Anticommutation bounds for Ising bonds with mixed axes in a field on a 16-site fragment of the kagome lattice

With Pauli matrices X, Y, Z on 16 sites, H is the sum of
−3XᵢXⱼ on i–j = 1–2, 4–7, 4–8, 6–12, 7–12, 9–13, 10–11, 11–14, 13–15, 13–16
−2ZᵢZⱼ on i–j = 1–3, 2–3, 2–4, 3–5, 5–9, 5–10, 6–7, 7–8, 8–9, 8–13, 9–10, 10–14, 15–16
−2Zᵢ on every site
Bound its lowest eigenvalue E₀.

Bounds, including those on the stars' eigenvalues, are rounded outwards (lower ones down, upper ones up). Percentages come from the printed bounds.

The 39 terms alone give E₀ ≥ −10×3 − 29×2 = −88. If strings P anticommute in pairs, (Σ cP)² = Σ c². Split H into such groups, and add up their minima:
  −3X₁X₂ − 2Z₁Z₃ ≥ −√13
  −3X₄X₇ − 2Z₆Z₇ ≥ −√13
  −3X₄X₈ − 2Z₈ ≥ −√13
  −3X₆X₁₂ − 2Z₆ ≥ −√13
  −3X₇X₁₂ − 2Z₁₂ ≥ −√13
  −3X₉X₁₃ − 2Z₅Z₉ ≥ −√13
  −3X₁₀X₁₁ − 2Z₅Z₁₀ ≥ −√13
  −3X₁₁X₁₄ − 2Z₁₄ ≥ −√13
  −3X₁₃X₁₅ − 2Z₁₅ ≥ −√13
  −3X₁₃X₁₆ − 2Z₁₆ ≥ −√13
  the 19 terms left, one by one, ≥ −38
So E₀ ≥ −10×√13 − 19×2 ≥ −74.056.

Halving some terms between two groups does better:
  −1.5X₁X₂ − 2Z₁Z₃ ≥ −2.5
  −1.5X₁X₂ − 2Z₁ ≥ −2.5
  −1.5X₄X₇ − 2Z₄ ≥ −2.5
  −1.5X₄X₇ − 2Z₇ ≥ −2.5
  −1.5X₄X₈ − 2Z₂Z₄ ≥ −2.5
  −1.5X₄X₈ − 2Z₈Z₉ ≥ −2.5
  −1.5X₆X₁₂ − 2Z₆Z₇ ≥ −2.5
  −1.5X₆X₁₂ − 2Z₆ ≥ −2.5
  −1.5X₇X₁₂ − 2Z₇Z₈ ≥ −2.5
  −1.5X₇X₁₂ − 2Z₁₂ ≥ −2.5
  −1.5X₉X₁₃ − 2Z₅Z₉ ≥ −2.5
  −1.5X₉X₁₃ − 2Z₉Z₁₀ ≥ −2.5
  −1.5X₁₀X₁₁ − 2Z₁₀ ≥ −2.5
  −1.5X₁₀X₁₁ − 2Z₁₁ ≥ −2.5
  −1.5X₁₁X₁₄ − 2Z₁₀Z₁₄ ≥ −2.5
  −1.5X₁₁X₁₄ − 2Z₁₄ ≥ −2.5
  −1.5X₁₃X₁₅ − 2Z₈Z₁₃ ≥ −2.5
  −1.5X₁₃X₁₅ − 2Z₁₅Z₁₆ ≥ −2.5
  −1.5X₁₃X₁₆ − 2Z₁₃ ≥ −2.5
  −1.5X₁₃X₁₆ − 2Z₁₆ ≥ −2.5
  the 9 terms left, one by one, ≥ −18
So E₀ ≥ −20×2.5 − 9×2 ≥ −68.000.

Or split H into stars, each with the field on a site and half of each of its bonds. Their lowest eigenvalues are at least −3.355 for {1,6,14,15,16}, −4.273 for {2}, −5 for {3,5}, −4.243 for {4}, −5.001 for {7}, −5.221 for {8,9,10}, −3.606 for {11,12} and −5.409 for {13}, so E₀ ≥ −68.576.

From above, take a stabilizer state with Z₁ = Z₂ = Z₃ = Z₄ = Z₅ = Z₆ = Z₇ = Z₈ = Z₉ = Z₁₀ = Z₁₁ = Z₁₂ = Z₁₃ = Z₁₄ = Z₁₅ = Z₁₆ = +1. Then Z₁Z₃ = Z₁·Z₃ = +1, Z₂Z₃ = Z₂·Z₃ = +1, Z₂Z₄ = Z₂·Z₄ = +1, Z₃Z₅ = Z₃·Z₅ = +1, Z₅Z₉ = Z₅·Z₉ = +1, Z₅Z₁₀ = Z₅·Z₁₀ = +1, Z₆Z₇ = Z₆·Z₇ = +1, Z₇Z₈ = Z₇·Z₈ = +1, Z₈Z₉ = Z₈·Z₉ = +1, Z₈Z₁₃ = Z₈·Z₁₃ = +1, Z₉Z₁₀ = Z₉·Z₁₀ = +1, Z₁₀Z₁₄ = Z₁₀·Z₁₄ = +1 and Z₁₅Z₁₆ = Z₁₅·Z₁₆ = +1. The other 10 terms average 0, as each anticommutes with one of these (X₁X₂ with Z₁, X₄X₇ with Z₄, X₄X₈ with Z₄, X₆X₁₂ with Z₆, X₇X₁₂ with Z₇, X₉X₁₃ with Z₉, X₁₀X₁₁ with Z₁₀, X₁₁X₁₄ with Z₁₁, …). So E₀ ≤ −29×2 = −58.

A Lanczos vector on 65,536 states certifies E₀ ≤ −63.46813. Relative to that upper bound, the groups are 7.1% off, the stars 8.0% and the stabilizer state 8.6%. A moment bound minimizes ⟨H⟩ requiring only ⟨O†O⟩ ≥ 0, for O in the span of 1 and:
  the 48 single Paulis (157 moments after symmetry): E₀ ≥ −69.008, 8.7% off
  the 39 terms, knowing only which anticommute (Lovász): E₀ ≥ −66.189, 4.3% off
  the terms, with their true products (594 moments, 0.2 s): E₀ ≥ −64.998, 2.4% off
  + all strings on a site or bond (2042 moments, 4 s): E₀ ≥ −63.4694, 0.0020% off
  + products of touching terms (3208 moments, 10 s): E₀ ≥ −63.4683, <0.001% off

Uncertified means of each type of term:
term | Lovász | last relaxation | a ground state
XX | 0.507 | 0.374 | 0.374
ZZ | 0.877 | 0.892 | 0.892
Z | 0.881 | 0.907 | 0.907